Quantum energy of scalar vibrations on the stacked Shastry–Sutherland lattice at T = 1/4

The infinite stacked Shastry–Sutherland lattice has sites A, B, C and D in each cell (r₁,r₂,r₃). The bonds are A–A(0,0,1), A–B, A–B(1,0,0), A–C, A–C(0,−1,0), A–D(1,−1,0), B–B(0,0,1), B–C, B–D, B–D(0,−1,0), C–C(0,0,1), C–D, C–D(1,0,0), D–D(0,0,1) and their translates, where a bare letter means cell 0. Each site has one displacement u, with mass 1. Bonds have energy ½κ(u − u′)², with κ = 1 on every bond. With ħ and Boltzmann's constant 1, bound W, the excess of the quantum over the classical mean energy per mode.

Bounds are rounded outwards (lower ones down, upper ones up), and the gaps between them come from the printed numbers.

W is the mean of g = T(y coth y − 1), y = 2√x, over the eigenvalues x = ω² of D, the matrix of force constants. As a sum of 2Tx/(x + ν²) over Matsubara frequencies ν, g(x) has derivatives of alternating sign. The largest absolute row sum of D is 14, so x ≤ 14.

Summing the squares in a row of Dᵏ gives the diagonal of D²ᵏ.
D²: 7² + 7×1² = 56; D⁴: 56² + 2×14² + 4×13² + 12² + 13×2² + 10×1² = 4410; D⁶: 484² + 2×165² + 4×143² + 120² + 40² + 8×39² + 2×38² + 2×36² + 2×21² + 4×18² + 4×17² + 6×6² + 30×3² + 4×2² + 10×1² = 407996.

For k = 0, 1, …, the moments mₖ = ⟨xᵏ⟩ begin 1, 7, 56, 484, 4410, 41782, 407996, 4080972. The means of (14 − x)xᵏ begin 7, 42, 300, 2366, 19958, 176952.

A Gauss, Radau or Lobatto rule replaces the spectrum by a few weighted nodes with the same moments up to order K, fixing none, one or both ends of x's range as nodes. The others are the roots of a polynomial that is orthogonal under the weight which vanishes at those ends. The rule integrates a Hermite interpolant of g, whose remainder has one sign, so rules with a node at 0 give lower bounds and the others upper bounds.
K = 1: Lobatto gives (1/2) g(0) + (1/2) g(14), so W ≥ 0.810.
   Gauss gives g(7), so W ≤ 1.073.
K = 2: Radau gives (1/8) g(0) + (7/8) g(8), so W ≥ 1.018.
   Radau gives (7/8) g(6) + (1/8) g(14) ≈ 0.853 + 0.203, so W ≤ 1.056.
K = 3: Lobatto gives (2/25) g(0) + (343/400) g(50/7) + (1/16) g(14) ≈ 0 + 0.9316 + 0.1013, so W ≥ 1.032.
   Gauss, from the roots of 7x² − 92x + 252, gives 0.4200 g((46 − 4√22)/7) + 0.5800 g((46 + 4√22)/7) ≈ 0.310 + 0.737, so W ≤ 1.047.
K = 4: Radau, from the roots of 126x² − 1883x + 6352, gives (227/6352) g(0) + 0.52619 g(5.1438) + 0.43807 g(9.8006) ≈ 0 + 0.46529 + 0.57620, so W ≥ 1.0414.
   Radau, from the roots of 168x² − 1981x + 4686, gives 0.313373 g(3.27515) + 0.66365 g(8.5165) + (227/9880) g(14) ≈ 0.20563 + 0.80247 + 0.03724, so W ≤ 1.0454.
K = 5: Lobatto, from the roots of 213x² − 2919x + 8851, gives 0.02630 g(0) + 0.428315 g(4.52887) + 0.53375 g(9.1754) + 0.01163 g(14) ≈ 0 + 0.34886 + 0.67496 + 0.01885, so W ≥ 1.0426.
   Gauss, from the roots of 227x³ − 4361x² + 24174x − 34870, gives 0.15935 g(2.246) + 0.54969 g(6.5932) + 0.29096 g(10.372) ≈ 0.0802 + 0.5684 + 0.3958, so W ≤ 1.0444.
K = 6: Radau, from the roots of 3487x³ − 74431x² + 482539x − 910750, gives 0.01471864 g(0) + 0.2414796 g(3.33479) + 0.5230402 g(7.33989) + 0.2207616 g(10.6706) ≈ 0 + 0.16041 + 0.57778 + 0.30538, so W ≥ 1.04357.
   Radau, from the roots of 35849x³ − 639107x² + 3232763x − 4123240, gives 0.123913 g(1.93593) + 0.495189 g(6.01571) + 0.376191 g(9.87612) + 0.004707 g(14) ≈ 0.055889 + 0.483543 + 0.497071 + 0.007629, so W ≤ 1.04414.

Gaps are relative to the last row's midpoint, W ≈ 1.04, and some odd K are skipped.
K | W ≥ | W ≤ | gap/W
6 | 1.04357 | 1.04414 | 0.055%
7 | 1.04372 | 1.04397 | 0.024%
8 | 1.043843 | 1.043934 | 0.0088%
10 | 1.043885 | 1.043901 | 0.0015%
12 | 1.0438921 | 1.0438946 | 0.00024%
14 | 1.04389318 | 1.04389360 | 4.0×10⁻⁵%
These rules and 16 exact moments took 0.2 s. The Wigner–Kirkwood series begins 7/3 − 224/45 + 15488/945 − 896/15 ≈ −45.99, with growing terms. At K = 8, knowing only x ≤ 28 gives W ≤ 1.043950, and having no ceiling W ≤ 1.043965, which multiply the gap by 1.2 and 1.3.

The derivatives of √x and ln x alternate too, so the K = 14 rules put the zero-point energy per mode at 1.29254 ≤ ⟨ω⟩/2 ≤ 1.29278. For the classical free energy T⟨ln(ω/T)⟩ they give only the upper bound 0.5764, since the lower rule has a node at ω = 0.